Using the spin of an open shell in a 2-RDM bound: 7 electrons in 6 orbitals of the radical N=NC[O] with its N1–N2 bond stretched to 2.45 Å

The radical CH₃N₂O (SMILES N=NC[O], with its heavy atoms numbered from the left), with its N1–N2 bond stretched from 1.21 to 2.45 Å. Bond lengths in Å: N2–C 1.48. We keep 7 electrons in 6 atom-centred combinations of ROHF/6-31G orbitals of the doublet, and freeze the other 24. They are 1 = sp(N2→C), 2 = sp(C→N2), 3 = s(N2), 4 = p(N2), 5 = p(O), 6 = p′(N2).

H = Σ h_pq E_pq + ½ Σ (pq|rs)(E_pq E_rs − δ_qr E_ps), where E_pq = a_p†a_q + b_p†b_q, and a and b annihilate up and down electrons. Our bounds are for this finite model, defined by these rounded integrals, with h_pq = h_qp, (pq|rs) = (qp|rs) = (rs|pq) and all others zero. Repulsion integrals under 2 were replaced by their mean field. All energies are in millihartree.
h11 = −3958, h22 = −2750, h33 = −3822, h44 = −3521, h55 = −2039, h66 = −3608, h12 = −455, h13 = −254, h14 = −12, h16 = 1, h23 = −168, h24 = −33, h25 = −3, h26 = −1, h34 = 4, h45 = 1, h56 = 40
(11|11) = 909, (11|22) = 494, (11|33) = 628, (11|44) = 668, (11|55) = 250, (11|66) = 700, (22|22) = 772, (22|33) = 333, (22|44) = 380, (22|55) = 358, (22|66) = 391, (33|33) = 740, (33|44) = 627, (33|55) = 199, (33|66) = 657, (44|44) = 655, (44|55) = 224, (44|66) = 615, (55|55) = 757, (55|66) = 223, (66|66) = 717
(12|12) = 14, (13|13) = 57, (14|14) = 62, (16|16) = 64, (23|23) = 10, (24|24) = 6, (25|25) = 2, (26|26) = 2, (34|34) = 109, (36|36) = 116, (46|46) = 34
(11|12) = 17, (11|13) = 70, (11|23) = 8, (11|24) = 5, (11|34) = −3, (11|56) = −2, (22|12) = 24, (22|13) = 47, (22|14) = 4, (22|23) = −49, (22|24) = 7, (22|56) = 4, (33|12) = −14, (33|13) = −46, (33|23) = 38, (33|24) = 2, (33|34) = −4, (33|56) = −2, (44|12) = 2, (44|13) = 28, (44|23) = 19, (44|24) = 3, (44|34) = −4, (44|56) = −2, (55|12) = −9, (55|13) = 16, (55|14) = 9, (55|23) = −15, (55|24) = 11, (55|34) = 9, (55|56) = −6, (66|13) = 28, (66|23) = 20, (66|24) = 3, (66|34) = −4, (66|56) = −2
(12|13) = 11, (12|23) = −3, (13|23) = −13, (14|24) = 6, (14|34) = 44, (16|25) = −2, (16|36) = 46, (24|34) = 10, (25|36) = −2, (26|36) = 7

How cheaply can we narrow the window on the energy E of the lowest doublet, and how much comes from its spin alone? The variational 2-RDM (two-electron reduced density matrix) lower bound, or bootstrap, is a semidefinite program. Its unknowns are the one- and two-body moments (expectation values), and it minimizes ⟨H⟩ under conditions that the true state meets. The moments that it finds, the minimizer, need not be those of any state. They can be taken real, and averaged over spin rotations. For an open shell, averaging over rotations makes the program smaller but the bound weaker. We start with the sum rules ⟨N⟩ = 7, ⟨E_pq N⟩ = 7⟨E_pq⟩ and ⟨S²⟩ = ¾, and with ⟨O†O⟩ ≥ 0 for every O that removes two electrons (the P condition), adds two (Q) or moves one (G). Our plan from the start is to take the state with Sz = S in place of the average over rotations. In the first step we compare that with some cheap conditions, and then we set a target for the gap. At each later step we try further conditions, going on to larger ones, up to a limit, if none gains much. We shortlist them by their results, and from that list keep the cheapest that meets the target, or else the cheapest that gains at least half as much as the best.

For orbital 1, say, α1 = a1†a1, β1 = b1†b1, α1′ = 1 − α1, n1 = E11, q1 = n1 − 1, S1 is its spin, and s1 projects on single occupation. A configuration lists the number of electrons in each orbital. The upper bound comes from a trial state, here the lowest doublet eigenvector, at −14757.208. Its main configurations, with their weights rounded down, are 112111 57.8%, 202111 26.4%, 022111 13.9%, 112120 0.49%, 202120 0.36%, 112102 0.31%. Numbers are computed in floating point unless they are called proved. Proved bounds are rounded outwards. Unproved energies and gains can be off by 1 in their last digit, as we round them so that they add up. Working uses the printed numbers, an expectation value given without working uses the unrounded moments, and a 0 may be a small number rounded.

Step 1. P, Q and G give −14764.692, which leaves a gap of 7.484. We show a few of the moments, rounded, in units of 10⁻⁴. We mostly pick ones that differ a lot from the trial state's, or that a test below depends on.
moment | meaning | trial state | minimizer
s6 | p′(N2) singly occupied | 9852 | 9745
S1·S2 | spin correlation of sp(N2→C) and sp(C→N2) | −4354 | −4442
S1·S5 | spin correlation of sp(N2→C) and p(O) | −369 | −490
S4·S5 | spin correlation of p(N2) and p(O) | −4499 | −2619
S5·S6 | spin correlation of p(O) and p′(N2) | −5302 | −6994
E13 | an electron from s(N2) to sp(N2→C) | −52 | −56
E65 | an electron from p(O) to p′(N2) | −2085 | −2726
Against the trial state, the minimizer changes the terms of H that move no electrons by −1.45. Among the others, it saves most on moving an electron from p(O) to p′(N2) (−4.15), then an electron from s(N2) to sp(N2→C) (−1.38).

To find the numbered tests, we scan thousands of simple inequalities and equations at the minimizer, and pick a few that it breaks, favouring short ones with a large estimated gain.

(1) An odd number of electrons in p(O) leaves a net spin. With Y = q5 and T = 2 S1 + 2 S2 + S5, Y + 2Tz is odd, so its square is at least 1, and averaging over rotations gives 3Y² + 4T² ≥ 3.
⟨Y²⟩ = ⟨1 − s5⟩ = 10000 − 9794 = 206
⟨T²⟩ = ⟨3 s1 + 3 s2 + ¾ s5 + 8 S1·S2 + 4 S1·S5 + 4 S2·S5⟩ = 3(5940) + 3(5930) + ¾(9794) + 8(−4442) + 4(−490) + 4(431) = 7183.5
⟨3Y² + 4T² − 3⟩ = 3(206) + 4(7183.5) − 30000 = −648, which is impossible. The trial state gives 1272.

(2) W = 3 S5·S6 − 5 S4·S6 vanishes unless p′(N2) has an unpaired electron. If only orbital 5 has one too, W ≥ −9/4, and if only 4 has, W ≥ −5/4. If both have, W is −½ in the quartet and −3 or 4 in the doublets. So W ≥ −3 s6.
⟨3 s6 + 3 S5·S6 − 5 S4·S6⟩ = 3(9745) + 3(−6994) − 5(2385) = −3672, which is impossible. The trial state gives 1448.

Erdahl's T1 condition is ⟨O†O + OO†⟩ ≥ 0 for any sum O of products of three annihilators. The three-body terms cancel. T2 is like T1, but for products of a creator followed by two annihilators. Braces limit O to some orbitals. Three sets in braces give the orbitals for each of O's three factors. Doublet or quartet limits O to that spin. We can ask that a few orbitals have a positive reduced density matrix, with only the electron numbers and spins that the other orbitals can complete. Its higher moments are new unknowns, shared with any other condition on those orbitals.
A condition's cost is its number of Lagrange multipliers: one for an equation or inequality, and r(r + 1)/2 for each spin block with r rows, which makes 2034 for P, Q and G. Its least eigenvalue is that of its matrix at the current minimizer, in the moments' units, with a row for each distinct product of operators. Its gain is the rise in the bound when we add it and solve again. A density matrix has a row for each allowed state. Higher moments are chosen to make the least eigenvalue as large as possible, even where kept conditions share them.
Instead of averaging over rotations, we can take the member |ψ⟩ of the multiplet with Sz = S. Its up and down moments are then separate unknowns, the sum rules say that N↑ − 4, N↓ − 3 and S₊ = Σ a_p†b_p annihilate it, and each block has one change in Sz instead of one spin.
To search for good orbitals for a type of condition, we estimate the gains of many choices, solve with up to three of the most promising, and list the best. Other candidates may just take the orbitals of a numbered test. In all we solve with 11 conditions, and list 9.
condition | cost | least eigenvalue | gain
(1) for every choice of orbitals | 60 | – | 0.074
density matrix of {4,5,6} | 104 | −72 | 1.151
density matrix of {1,2,3} | 104 | −2.2 | 1.190
density matrix of {1,2,5} | 104 | −2.1 | 1.030
(2) for every choice of orbitals | 120 | – | 0.609
quartet T1 | 210 | −18 | 0.233
T2 on {4,5,6}†{4,5}{5,6} | 276 | −707 | 0.954
T1 on {1,2,3,4,6} | 875 | −66 | 2.517
P, Q and G for Sz = S | 5772 | – | 3.754
Taking Sz = S gains most in this table, but we put a low cap on the others' cost. Adding all of T1 instead would gain 5.060 at a cost of 2695. As planned, we take Sz = S from now on, and the gap falls to 3.730. We set a target of 0.3.

Step 2.
moment | meaning | trial state | minimizer
α2 − β2 | spin density of sp(C→N2) | −455 | −510
α4 − β4 | spin density of p(N2) | 7221 | 7267
S1·S4 | spin correlation of sp(N2→C) and p(N2) | 336 | 435
S1·S5 | spin correlation of sp(N2→C) and p(O) | −369 | −510
E65 | an electron from p(O) to p′(N2) | −2085 | −2250

The negative eigenvalues of the whole T1 matrix, over spin orbitals, add up to −788 in those units, with most weight on products of the orbitals 124 (13%), 125 (12%), 126 (12%) and 112 (4%). Those of T2 add up to −3525, led by 5†12 (4%), 6†12 (3%), 1†12 (3%) and 4†12 (3%).

Spin-resolved P, Q and G count only the part of O|ψ⟩ whose spin equals its Sz = M ≥ 0. With O′ = [S₊, O] and O″ = [S₊, O′], its squared norm is ⟨O†O⟩ − ⟨O′†O′⟩/(2M + 2) + ⟨O″†O″⟩/(2(2M + 2)(2M + 3)).
(3) O = 2 a2†b5† + b2†a5† leads to M = ½, and has O′ = 3 a2†a5† and O″ = 0.
⟨O†O⟩ = ⟨5 − 4 α2 − β2 − α5 − 4 β5 + β2α5 + 4 α2β5 − 4 a2†b5†b2a5⟩ = 50000 − 4(4122) − 4632 − 3400 − 4(6651) + 1426 + 4(2584) − 4(−263) = 11690
⟨O′†O′⟩ = ⟨9 − 9 α2 − 9 α5 + 9 α2α5⟩ = 90000 − 9(4122) − 9(3400) + 9(1532) = 36090
So the part with that spin has a squared norm proportional to 3⟨O†O⟩ − ⟨O′†O′⟩ = 3(11690) − 36090 = −1020, which is impossible. The trial state gives 290. Mixing in 1020/1310 ≈ 78% of the trial state would repair it, so alone it can close at most that much of the gap.

(4) In a doublet, the spins of p(N2) and p(O) are correlated equally along every axis, since 3 S4z S5z − S4·S5 has spin 2, which can't couple ½ to ½.
⟨3 S4z S5z − S4·S5⟩ = ⟨½ α4α5 − ½ β4α5 − ½ α4β5 + a4†b5†b4a5 + ½ β4β5⟩ = ½(2069) − ½(1389) − ½(6649) + 2938 + ½(9) = −42, which is impossible.

The quadrupole sum rules say that all two-body operators of spin 2 have zero expectation in a doublet.
We solve with 13 conditions, and list 9.
condition | cost | least eigenvalue | gain
(3) alone | 1 | – | 0.043
T2 on {5,6} | 116 | −4.2 | 0.002
quadrupole sum rules | 120 | – | 0.246
density matrix of {1,2,5} | 218 | – | 1.076
T1 on {1,2,3,4} | 620 | −53 | 1.295
T1 on {1}{1,2,3,6}{2,3,4,6} | 692 | −47 | 1.096
spin-resolved Q | 786 | −123 | 0.303
spin-resolved P | 786 | −101 | 0.304
spin-resolved G | 3294 | −143 | 1.050
We keep the density matrix of {1,2,5}, and the gap falls to 2.654.

Step 3.
moment | meaning | trial state | minimizer
s4 | p(N2) singly occupied | 9998 | 9915
α5 − β5 | spin density of p(O) | −3254 | −3181
α6 − β6 | spin density of p′(N2) | 5997 | 5920
E13 | an electron from s(N2) to sp(N2→C) | −52 | −85
E21E65 | electrons from sp(N2→C) to sp(C→N2) and from p(O) to p′(N2) | −2294 | −2734

The negative eigenvalues of T1 add up to −568, led by 124 (12%), 126 (9%), 125 (9%) and 123 (5%). Those of T2 add up to −2513, led by 6†12 (4%), 5†12 (3%), 4†12 (2%) and 3†12 (2%).

(5) In a doublet, the spins of sp(N2→C) and sp(C→N2) are correlated equally along every axis, since 3 S1z S2z − S1·S2 has spin 2, which can't couple ½ to ½.
⟨3 S1z S2z − S1·S2⟩ = ⟨½ α1α2 − ½ β1α2 − ½ α1β2 + a1†b2†b1a2 + ½ β1β2⟩ = ½(28) − ½(2697) − ½(3190) + 2918 + ½(13) = −5, which is impossible.

(6) This tests the amplitude for moving two electrons from sp(N2→C) and p(O) to sp(C→N2) and p′(N2) with the T2 operators u = b2†a5b5, v = b2†a6b6 and w = b1†b5a6, writing (u,v) for ⟨u†v + vu†⟩.
(u,u) = ⟨β2′α5β5 + β2α5′β5′⟩ = ⟨β2 − β2α5 − β2β5 + α5β5⟩ = 4618 − 1497 − 3114 + 111 = 118
(v,v) = ⟨β2′α6β6 + β2α6′β6′⟩ = ⟨β2 − β2α6 − β2β6 + α6β6⟩ = 4618 − 3750 − 873 + 60 = 55
(w,w) = ⟨β1′β5α6 + β1β5′α6′⟩ = ⟨β1 − β1β5 − β1α6 + β5α6⟩ = 5378 − 3490 − 4184 + 6500 = 4204
(u,v) = ⟨a6†b6†b5a5⟩ = 80
(u,w) = ⟨a6†b2†b1a5⟩ = −727
(v,w) = ⟨b1†b6†b5b2⟩ = −385
For O = 9u − 4v + w, (O,O) = 81(118) + 16(55) + 4204 − 72(80) + 18(−727) − 8(−385) = −1124, which is impossible. The trial state gives 156.

We solve with 13 conditions, and list 9.
condition | cost | least eigenvalue | gain
T1 on {1,2,3} | 92 | −16 | 0.680
T2 on {5,6} | 116 | −4.3 | 0.003
T2 on {1,2}†{5,6}{5,6} | 116 | −24 | 0.208
quadrupole sum rules | 120 | – | 0.359
density matrix of {1,2,3} | 218 | – | 0.994
T1 on {1,2,3}{1,2,3}{1,3,4} | 482 | −32 | 1.031
spin-resolved P | 786 | −75 | 0.089
spin-resolved Q | 786 | −74 | 0.171
spin-resolved G | 3294 | −93 | 0.689
The last addition has raised the gain of the quadrupole sum rules from 0.246 to 0.359. We keep T1 on {1,2,3}, and the gap falls to 1.974.

Step 4.
moment | meaning | trial state | minimizer
s4 | p(N2) singly occupied | 9998 | 9935
q2q6 | excess electrons in sp(C→N2) times excess electrons in p′(N2) | 34 | 71
α5 − β5 | spin density of p(O) | −3254 | −3200
α6 − β6 | spin density of p′(N2) | 5997 | 5948
E65 | an electron from p(O) to p′(N2) | −2085 | −2239
Against the trial state, the minimizer changes the terms of H that move no electrons by +0.50. Among the others, it saves most on moving an electron from p(O) to p′(N2) (−1.03), then an electron from s(N2) to sp(C→N2) (−0.76), then an electron from sp(C→N2) to p(N2) (−0.37).

The negative eigenvalues of T1 add up to −539, led by 126 (10%), 125 (10%), 124 (10%) and 155 (4%). Those of T2 add up to −2276, led by 6†12 (4%), 5†12 (3%), 2†15 (3%) and 2†25 (2%).

(7) X = α1 + α2 − β5 − β6 takes integer values, so X(X − 1) ≥ 0.
⟨½X(X − 1)⟩ = ⟨β5 + β6 + α1α2 − α1β5 − α1β6 − α2β5 − α2β6 + β5β6⟩ = 6625 + 1994 + 32 − 4005 − 1096 − 2646 − 923 + 6 = −13, which is impossible. The trial state gives 2.2. So alone it can close at most 13/15.2 ≈ 86% of the gap.

T2′ extends T2 by letting each of its two squares add its own single annihilators, on any of the same orbitals, to O.
We solve with 25 conditions, and list 12. From a long list like this one we also drop some at random, but never the best of all.
condition | cost | least eigenvalue | gain
(7) alone | 1 | – | 0.007
quadrupole sum rules | 120 | – | 0.232
density matrix of {1,2,3} | 218 | – | 0.314
T1 on {1,2,3}{1,2,3}{1,3,4} | 482 | −22 | 0.351
T1 on {1,2,3,4} | 620 | −23 | 0.377
spin-resolved Q | 786 | −74 | 0.152
spin-resolved P | 786 | −56 | 0.062
density matrices of {1,2,3}, {1,2,4}, {1,2,6} and {3,5,6} | 872 | – | 0.568
T1 on {5,6}{2,5,6}{1,2,3,4,6} | 1916 | −25 | 0.444
T1 on {1,2,3,4,6} | 2660 | −26 | 0.641
spin-resolved G | 3294 | −76 | 0.418
T2′ on {1,2,6}†{5,6}{2,3,5,6} | 4022 | −30 | 0.259
We keep T1 on {1,2,3}{1,2,3}{1,3,4}, and the gap falls to 1.623.

Step 5.
moment | meaning | trial state | minimizer
s4 | p(N2) singly occupied | 9998 | 9967
α5 − β5 | spin density of p(O) | −3254 | −3217
α6 − β6 | spin density of p′(N2) | 5997 | 5955
S1·S6 | spin correlation of sp(N2→C) and p′(N2) | 350 | 386
E65 | an electron from p(O) to p′(N2) | −2085 | −2230

The negative eigenvalues of T1 add up to −448, led by 126 (15%), 125 (10%), 346 (5%) and 155 (5%).

(8) This tests the amplitude for moving an electron from s(N2) to sp(C→N2) with the T2 operators u = b6†b1b2, v = a6†a1b2, w = a6†b2a3 and x = b6†b1b3.
(u,u) = ⟨β1β2β6′ + β1′β2′β6⟩ = ⟨β6 + β1β2 − β1β6 − β2β6⟩ = 19
(v,v) = ⟨α1β2α6′ + α1′β2′α6⟩ = ⟨α6 + α1β2 − α1α6 − β2α6⟩ = 2661
(w,w) = ⟨β2α3α6′ + β2′α3′α6⟩ = ⟨β2 − β2α3′ − β2α6 + α3′α6⟩ = 879
(x,x) = ⟨β1β3β6′ + β1′β3′β6⟩ = ⟨β1 − β1β3′ − β1β6 + β3′β6⟩ = 4259
(u,v) = ⟨a1†b6†b1a6⟩ = −245
(u,w) = ⟨−a6†b1†b6a3⟩ = 48
(u,x) = ⟨b2†b3β1 − b2†b3β6⟩ = 153
(v,w) = ⟨−a1†a3β2 + a1†a3α6⟩ = 110
(v,x) = 0
(w,x) = 0
For O = 20u + 2v − w − x, (O,O) = 400(19) + 4(2661) + 879 + 4259 + 80(−245) − 40(48) − 40(153) − 4(110) − 4(0) + 2(0) = −4698, which is impossible. The trial state gives 4525.

(9) In a doublet, the spins of p(N2) and p′(N2) are correlated equally along every axis, since 3 S4z S6z − S4·S6 has spin 2, which can't couple ½ to ½.
⟨3 S4z S6z − S4·S6⟩ = ⟨½ α4α6 − ½ β4α6 − ½ α4β6 + a4†b6†b4a6 + ½ β4β6⟩ = ½(6589) − ½(1393) − ½(1983) + (−1620) + ½(2) = −12.5, which is impossible.

The Brillouin conditions are ⟨[H, E_pq]⟩ = 0, which holds in any eigenstate.
We solve with 12 conditions, and list 9.
condition | cost | least eigenvalue | gain
(8) with any coefficients | 10 | −13 | 0.010
Brillouin conditions | 15 | – | 0.032
quadrupole sum rules | 120 | – | 0.169
density matrix of {1,2,3} | 218 | – | 0.190
spin-resolved Q | 786 | −82 | 0.120
spin-resolved P | 786 | −60 | 0.042
T1 on {1,5}{1,2,3,5}{2,3,5,6} | 1650 | −39 | 0.405
T1 on {1,2,3,5,6} | 2660 | −46 | 0.605
spin-resolved G | 3294 | −84 | 0.289
We keep T1 on {1,5}{1,2,3,5}{2,3,5,6}, and the gap falls to 1.218.

Step 6.
moment | meaning | trial state | minimizer
s4 | p(N2) singly occupied | 9998 | 9968
s6 | p′(N2) singly occupied | 9852 | 9806
α5 − β5 | spin density of p(O) | −3254 | −3199
α6 − β6 | spin density of p′(N2) | 5997 | 5929
E65 | an electron from p(O) to p′(N2) | −2085 | −2209

The negative eigenvalues of T1 add up to −267, led by 126 (10%), 125 (7%), 456 (5%) and 124 (5%). Those of T2 add up to −1215, led by 6†55 (2%), 5†46 (2%), 6†12 (2%) and 4†12 (2%).

(10) In a doublet, the spins of s(N2) and p(O) are correlated equally along every axis, since S3·S5 − 3 S3z S5z has spin 2, which can't couple ½ to ½.
⟨S3·S5 − 3 S3z S5z⟩ = ⟨½ α3′α5 − ½ β3′α5 − ½ α3′β5 − a3†b5†b3a5 + ½ β3′β5⟩ = ½(11) − ½(13) − ½(12) − 5 + ½(15) = −4.5, which is impossible.

We solve with 17 conditions, and list 12.
condition | cost | least eigenvalue | gain
quadrupole sum rules | 120 | – | 0.064
spin-resolved P | 786 | −34 | 0.024
spin-resolved Q | 786 | −56 | 0.066
density matrices of {1,2,3}, {1,5,6}, {2,5,6} and {3,5,6} | 872 | – | 0.331
T2 on {1,2,3} | 1422 | −4.4 | 0.025
T1 on {1,2,3,5,6} | 2660 | −18 | 0.200
T2′ on {1,2,4,6}†{5}{1,3,5,6} | 2912 | −11 | 0.120
spin-resolved G | 3294 | −58 | 0.171
T2 on {1,2,3,5} | 8432 | −6.4 | 0.108
all of T1 | 8610 | −21 | 0.375
T2 on {1,2,3,6}†{3,5,6}{1,2,3,5,6} | 15852 | −24 | 0.446
T2 on {1,2,3,4,5,6}†{5,6}{1,2,4,6} | 19362 | −23 | 0.275
We keep the density matrices of {1,2,3}, {1,5,6}, {2,5,6} and {3,5,6}, and the gap falls to 0.887.

We stop here, at our limit of six steps.

The bound falls short of the target. All three spin-resolved conditions and the quadrupole sum rules, in place of our additions, would leave 2.476. Leaving out each addition in turn would lose 0.166, 0.000, 0.272, 0.163 and 0.331. For comparison, P, Q and G for Sz = S would leave 0.861 with all of T1 at a cost of 8610, or 0.040 with all of T2′ at a cost of 109632.

For the conditions that we kept, the Lagrange multipliers write H as a constant plus terms with nonnegative expectation values (a sum-of-squares certificate, too long to print). Rounding them and the trial state, checking in exact arithmetic and rounding the result outwards proves −14758.095 ≤ E ≤ −14757.207.
Evaluating the certificate in the trial state shows where the remaining gap is, rounded so as to add up: 0.009 in P, 0.179 in Q, 0.298 in G, 0.074 in the density matrix of {1,2,5}, 0.115 in T1 on {1,2,3}{1,2,3}{1,3,4}, 0.117 in T1 on {1,5}{1,2,3,5}{2,3,5,6} and 0.095 in the density matrices of {1,2,3}, {1,5,6}, {2,5,6} and {3,5,6}. The other condition has under 0.001.